Effective mass along ∇y from the ground state's density, in an orthorhombic lattice with space group Pba2

In the infinite continuum, H = −∇² + (∇²√ρ)/√ρ has ground state √ρ, where

ρ = 1 + 0.25 C₁ + 0.2 C₂ + 0.5 C₃ + 0.35 C₄
C₁ = cos z
C₂ = sin z
C₃ = cos x cos y sin z
C₄ = sin 2x sin y

The coordinates are the phases of the reciprocal basis vectors, in which ∇² = ∂x² + 1.5∂y² + 2∂z². For small k along ∇y the lowest band is φ|k|². Bound φ = m/m*, which is also a mean-field condensate's superfluid fraction at this density.

Bounds are rounded outwards (lower ones down, upper ones up). Percentages come from the printed numbers.

For periodic u, the state √ρ exp(iκ(y + u)) has energy κ²J, where J = ⟨ρ|∇(y + u)|²⟩ is a mean over the cell. The best u is exact to order κ², so φ = min J/1.5. Subdividing the cell proves 0.21 ≤ ρ ≤ 1.79, so φ ≥ 0.21. By Cauchy–Schwarz, any conserved current also gives a lower bound. A uniform one gives φ ≥ 1/⟨1/ρ⟩ ≥ 0.85, and straight streamlines (Leggett) the mean of each line's harmonic mean, φ ≥ 0.92. At fixed y, ρ averages to 1, so no u(y) improves on φ ≤ 1.

Any u has a residual r = ∇·ρ∇(y + u), and correcting it would lower J by exactly ⟨r (−∇·ρ∇)⁻¹ r⟩. Replacing ρ there by its extremes puts the minimum between J − R/0.21 and J − R/1.79, where R = ⟨r (−∇²)⁻¹ r⟩. These 16 waves are needed, with −∇²f = tf:

wave | t | mean square
f₁ = cos x sin y sin z | 4.5 | 1/8
f₂ = sin 2x cos y | 5.5 | 1/4
f₃ = cos x sin y | 2.5 | 1/4
f₄ = sin x sin z | 3 | 1/4
f₅ = sin 2y | 6 | 1/2
f₆ = sin 2x cos y sin z | 7.5 | 1/8
f₇ = sin 2x cos y cos z | 7.5 | 1/8
f₈ = sin x cos 2y sin z | 9 | 1/8
f₉ = cos 2x sin 2y | 10 | 1/4
f₁₀ = cos x sin y sin 2z | 10.5 | 1/8
f₁₁ = cos x sin y cos 2z | 10.5 | 1/8
f₁₂ = sin 3x sin z | 11 | 1/4
f₁₃ = sin 2y cos 2z | 14 | 1/4
f₁₄ = sin 3x cos 2y sin z | 17 | 1/8
f₁₅ = cos 2x sin 2y cos 2z | 18 | 1/8
f₁₆ = cos 4x sin 2y | 22 | 1/4

∇y·∇C₁ = 0, ∇y·∇C₂ = 0, ∇y·∇C₃ = −1.5 f₁ and ∇y·∇C₄ = 1.5 f₂. So u = 0 has r = −0.75 f₁ + 0.525 f₂ and R = 0.75²×(1/8)/4.5 + 0.525²×(1/4)/5.5 ≈ 0.028153, giving 0.910 ≤ φ ≤ 0.990, which gains nothing from below. Next vary u in f₁ and f₂.

−∇·(C₁∇f₁) = (13/4) f₁₀
−∇·(C₂∇f₁) = (5/4) f₃ − (13/4) f₁₁
−∇·(C₃∇f₁) = (3/8) f₅ + (5/8) f₉ − (7/8) f₁₃ − (9/8) f₁₅
−∇·(C₄∇f₁) = (1/4) f₄ − f₈ + (5/4) f₁₂ − 2 f₁₄
−∇·(C₁∇f₂) = (11/2) f₇
−∇·(C₂∇f₂) = (11/2) f₆
−∇·(C₃∇f₂) = (1/2) f₄ + (5/4) f₈ + (3/2) f₁₂ + (9/4) f₁₄
−∇·(C₄∇f₂) = (3/4) f₅ − (11/4) f₁₆

With coefficients c₁ and c₂, J = 1.5 + 0.1875 c₁ − 0.2625 c₂ + 0.5625 c₁² + 1.375 c₂². Near its minimum, u = −0.17 f₁ + 0.1 f₂ has J ≈ 1.47188 and
r = 0.015 f₁ − 0.025 f₂ + 0.0425 f₃ − 0.010125 f₄ + 0.005625 f₅ − 0.11 f₆ − 0.1375 f₇ − 0.122 f₈ + 0.053125 f₉ + 0.138125 f₁₀ − 0.1105 f₁₁ − 0.000625 f₁₂ − 0.074375 f₁₃ − 0.2315 f₁₄ − 0.095625 f₁₅ + 0.09625 f₁₆.
Then R ≈ 0.00205 (its largest parts being 19% from f₁₄, 15% from f₇ and 11% from f₁₀), so 0.9747 ≤ φ ≤ 0.9805. The best u has the symmetry of ∇y·∇ρ, and all such waves up to a cutoff give:

symmetrized waves in u | J/1.5 ≤ | φ ≥ | φ ≤ | width/(1 − φ) | time
7 with t ≤ 5.5 | 0.9812 | 0.9755 | 0.9805 | 25% | 1 ms
18 with t ≤ 9 | 0.9807 | 0.9769 | 0.9803 | 17% | 2 ms
42 with t ≤ 17 | 0.97993 | 0.97897 | 0.97981 | 4.1% | 1 ms
95 with t ≤ 28.5 | 0.97971 | 0.97955 | 0.97969 | 0.69% | 6 ms
210 with t ≤ 49.5 | 0.979662 | 0.979644 | 0.979660 | 0.079% | 9 ms
460 with t ≤ 82.5 | 0.9796570 | 0.9796554 | 0.9796568 | 0.0069% | 32 ms

So 1.0207656 ≤ m*/m ≤ 1.0207671. Second order in ρ − 1 gives 1 − 0.028153/1.5, which is provably too high, by about 7.7% of 1 − φ. Along ∇x, φ lies in [0.9683, 0.9684], so that direction is heavier. Along ∇z, φ lies in [0.9298, 0.9299], so that direction is heavier.

Changing the modulation gives:

ρ | second order | certified φ
1 + 0.125 C₁ + 0.1 C₂ + 0.25 C₃ + 0.175 C₄ | 0.9953 | [0.9952, 0.9953]
1 + 0.2 C₂ + 0.5 C₃ + 0.35 C₄ | 0.9812 | [0.9801, 0.9802]
1 + 0.25 C₁ + 0.5 C₃ + 0.35 C₄ | 0.9812 | [0.9801, 0.9802]
1 + 0.25 C₁ + 0.2 C₂ + 0.35 C₄ | 0.9916 | [0.9911, 0.9912]
1 + 0.25 C₁ + 0.2 C₂ + 0.5 C₃ | 0.9896 | [0.9889, 0.9890]